Delsarte–Yudin and Cohn–Woo three-point bounds for 14 axes on ℝP⁵ with the inverse-cube repulsion 1/r³

N = 14 undirected axes in ℝ⁶ act as classical particles. Two at an angle θ have the distance r = sin θ. The energy E sums 1/r³ over all 91 pairs, and E₀ is its minimum.

Bounds are rounded outwards (lower ones down, upper ones up). The percentages that pairs and triples leave or close come from the printed bounds.

With t = cos²θ, a pair has f(t) = 1/(1 − t)^(3/2). The zonal polynomials of ℝP⁵ are P₁ = (6t − 1)/5, P₂ = (80t² − 48t + 3)/35, P₃ = (112t³ − 120t² + 30t − 1)/21, P₄ = (2304t⁴ − 3584t³ + 1680t² − 240t + 5)/165, … By the addition theorem, each structure factor S_k = 1 + (1/7) Σ_pairs P_k(t) is a sum of squares. For h = Σ c_k P_k,
E = 98 c₀ − 7 h(1) + Σ_pairs (f − h) + 7 Σ_(k≥1) c_k S_k,
so E₀ ≥ 98 c₀ − 7 h(1) if h ≤ f and c₁, c₂, … ≥ 0.

Where should h touch f? The uniform moments are ⟨t^j⟩ = 1/6, 1/16, … If S₁ to S_m vanished, a particle's 13 partners would have Σ t^j = 14⟨t^j⟩ − 1 = 4/3, −1/8, … up to j = m. Rule m, the Gauss or Radau quadrature for these sums, puts w partners at each root t of a polynomial. As f's derivatives are nonnegative, its Hermite interpolant there is an h ≤ f. Each has c_k ≥ 0, and proves E₀ ≥ 7 Σ w f. The last column is the rule's own 1 + Σ w P_(m+1)(t), which no real configuration can make negative. All entries are calculated from the unrounded t and w.
m | polynomial | t (w) | f(t) | lower bound | S_(m+1)
1 | 39t − 4 | 4/39 (13) | 1.176 | 107.037 | 0.60
At m = 2, the rule has a root outside (0, 1). Rule 1 has S₃ = 1.6, S₄ = 0.56, S₅ = 1.2, S₆ = 0.96, S₇ = 0.92, and nothing negative up to k = 12, so by duality those degrees add nothing.

The tangent at t = 0.1 is, to 5 decimals,
h = 1.17121 + 1.95202(t − 0.1)
= 0.97601 + 1.95202t
= 1.30135 + 1.62669 P₁.
Here f − h = (t − 0.1)² f⁽²⁾(ξ)/2 ≥ 0, h(1) = 2.928 and E₀ ≥ 107.03.

Rule 1 needs equiangular axes with Σ_z (x·z)(z·y) = (7/3) x·y. Among the 12 triangles on a pair, positive minus negative products of cosines would number (1/3)/√t = 1.0408, so 6.5204 would be positive, which isn't an integer. About one particle, each of its partners would see others at azimuthal cosines 0.243 (×6.52), −0.471 (×5.48), so (from the unrounded values) their structure factors on S⁴ would start 0, 0, 0.91, 0.47, 1.67, 1.59.

For three distinct particles x, y, z let u = x·y, v = x·z, p = y·z − uv and q = (1 − u²)(1 − v²). The zonal polynomials of the azimuths about x become Q₀ = 1, Q₁ = p, Q₂ = (5p² − q)/4, Q₃ = (7p³ − 3pq)/4, Q₄ = (21p⁴ − 14p²q + q²)/8, Q₅ = (33p⁵ − 30p³q + 5pq²)/8, … Averaged over triples, for i, j of the parity of k, M_k[i, j] = 12⟨u^i v^j Q_k⟩ + ⟨u^(i+j) (1 − u²)^k⟩ is positive semidefinite, by the same addition theorem, and the Gram determinant requires q ≥ p². A semidefinite program adds this up to total degree D, and interval arithmetic verifies its bound.
D | moments | nearest shells t (w) with w > 0.06, uncertified | lower bound | seconds
8 | 14 | 0.1 (13) | no gain | 0.3
12 | 33 | 0.1 (13) | no gain | 0.6
16 | 63 | 0.1 (13) | no gain | 1.5
20 | 107 | 0.1 (13) | no gain | 7.3

The best of 1000 numerical descents has, numerically, 4 kinds of site (9 + 3 + 1 + 1). Its pairs lie at t = 0.055 (×9), 0.065 (×18), 0.071 (×9), 0.097 (×9), 0.114 (×18), 0.131 (×3), 0.134 (×9), 0.142 (×3), 0.156 (×9), 0.173 (×3), 0.204 (×1), where f = 1.088, 1.107, 1.117, 1.165, 1.199, 1.235, 1.240, 1.259, 1.290, 1.330, 1.408 (at the unrounded t). Its verified energy gives 107.037 ≤ E₀ ≤ 107.502. Random positions average 154.49, so the correlation energy (the amount that the upper bound saves) is 46.99. Pairs alone leave 0.99% of the correlation energy. Triples close 0% of that at D = 8, 0% at D = 12, 0% at D = 16 and 0% at D = 20, leaving 0.99%.